Vibrational levels v = 0 to 5 of ⁷⁵As²H⁻

The ²Π state of ⁷⁵As²H⁻, not rotating and with electron spin ignored, is modelled in cm⁻¹ on the whole line by

H = −22 d²/dx² + V, V = 23500y² − 600y³ + 900y⁴ + 1000y⁵ + 1200y⁶, y = 1 − e⁻ˣ < 1.

Here x = 1.6(r − 1.553) for a bond length r in Å, and the reduced mass 1.9614 u gives the kinetic coefficient K = 22. V was fitted to CCSD(T)/def2-TZVPPD energies from 1.26 to 2.16 Å (rms error 2 cm⁻¹ about its unrounded minimum) and made to keep a single well outside that range; the rounded numbers define H.

Enclose the eigenvalues E₀ < … < E₅. Could a single Morse curve have these 6 levels? All claims are about this model, not about experiment.

Bounds, including derived ones and any figure marked "at least", are rounded outwards (lower ones down, upper ones up). Unless stated otherwise, widths and differences come from the printed numbers.

A lower bound on E₅ from a trial function needs one on E₆ first. The Morse curve M = 24000(y − 0.0016)² − 57 lies under V, since V − M ≈ 56.94 + 76.8y − 500y² − 600y³ + 900y⁴ + 1000y⁵ + 1200y⁶ is never negative for y ≤ 1 (Sturm's theorem). Its levels, 1450.947(v + ½) − 22(v + ½)² − 57, are lower bounds by the min–max principle: E₀ ≥ 662.9, E₁ ≥ 2069.9, E₂ ≥ 3432.8, E₃ ≥ 4751.8, E₄ ≥ 6026.7, E₅ ≥ 7257.7 and E₆ ≥ 8444.6.

As trial functions take φ_v = exp(−(32.38 − v)x − 32.93e⁻ˣ) L_v^(64.76 − 2v)(65.86e⁻ˣ), with L a Laguerre polynomial. They are the eigenfunctions of a Morse curve close to 23856(y − 0.00152)², and their mean energies ε and variances σ² are rational. Kato's inequalities, ε − σ²/(β − ε) ≤ E_v ≤ ε + σ²/(ε − α) for E_(v−1) ≤ α < ε < β ≤ E_(v+1), pass each level's best bound so far to its neighbour. Going down, the first step is 7278.9090 − 443.29/(8444.6 − 7278.9090) for E₅. Going up from E₀ ≤ 714.081, the first step is 2109.4427 + 107.8/1395.3617 for E₁.

v | ε | σ² | lower | upper
0 | 714.0808 | 66.83 | 714.032 | 714.081
1 | 2109.4427 | 107.8 | 2109.363 | 2109.520
2 | 3462.9095 | 144.44 | 3462.799 | 3463.017
3 | 4775.2169 | 188.65 | 4775.068 | 4775.361
4 | 6047.0226 | 259.59 | 6046.811 | 6047.227
5 | 7278.9090 | 443.29 | 7278.528 | 7279.269

Lehmann's method uses all functions at once: if (H − λ)(H − 8444.6) is negative on a j-dimensional space, at least j levels lie between λ and 8444.6, and as at most 6 lie below that, E_(6−j) > λ. Take exp(−(27.38 + k)x − 32.93e⁻ˣ) for k = 0, …, N − 1, which span φ₀ to φ₅ at N = 6. With Ritz values from above, the widths, in parts per million of the fundamental (1395 cm⁻¹), are as follows. The first row is the table above, and the others are taken before rounding. Only the first row's time includes optimizing the exponents.

functions | E₀ | E₁ | E₂ | E₃ | E₄ | E₅ | time
one each | 35 | 110 | 160 | 210 | 300 | 530 | 600 ms
N = 6 | 0.076 | 1.2 | 6.0 | 21 | 59 | 250 | 6 ms
N = 10 | <0.001 | <0.001 | <0.001 | 0.024 | 0.19 | 38 | 9 ms
N = 14 | <0.001 | <0.001 | <0.001 | <0.001 | <0.001 | 0.058 | 10 ms

Combining the same 6 functions divides the width by 460 for E₀, and by 2.1 for E₅. To these digits no ε falls below its level, though only that of φ₀ is an upper bound in general. The best of these enclosures for ⁷⁵As²H⁻, rounded outwards, are:

v | E_v | E_v − 2E_(v−1) + E_(v−2)
0 | [714.0500, 714.0501] | –
1 | [2109.4271, 2109.4272] | –
2 | [3462.9002, 3462.9003] | [−41.9042, −41.9038]
3 | [4775.2145, 4775.2146] | [−41.1590, −41.1586]
4 | [6047.0101, 6047.0102] | [−40.5189, −40.5185]
5 | [7278.8290, 7278.8292] | [−39.9769, −39.9764]

A Morse spectrum has equal second differences, so these levels are not one. Extrapolating it from the lowest three gives 10E₂ − 15E₁ + 6E₀ for v = 5. That lies in [7271.8940, 7271.8971], and is too low by at least 6.9 cm⁻¹.

Gaps and ratios use the printed bounds unless stated. Intermediate decimals and uncertified values are each rounded from full precision.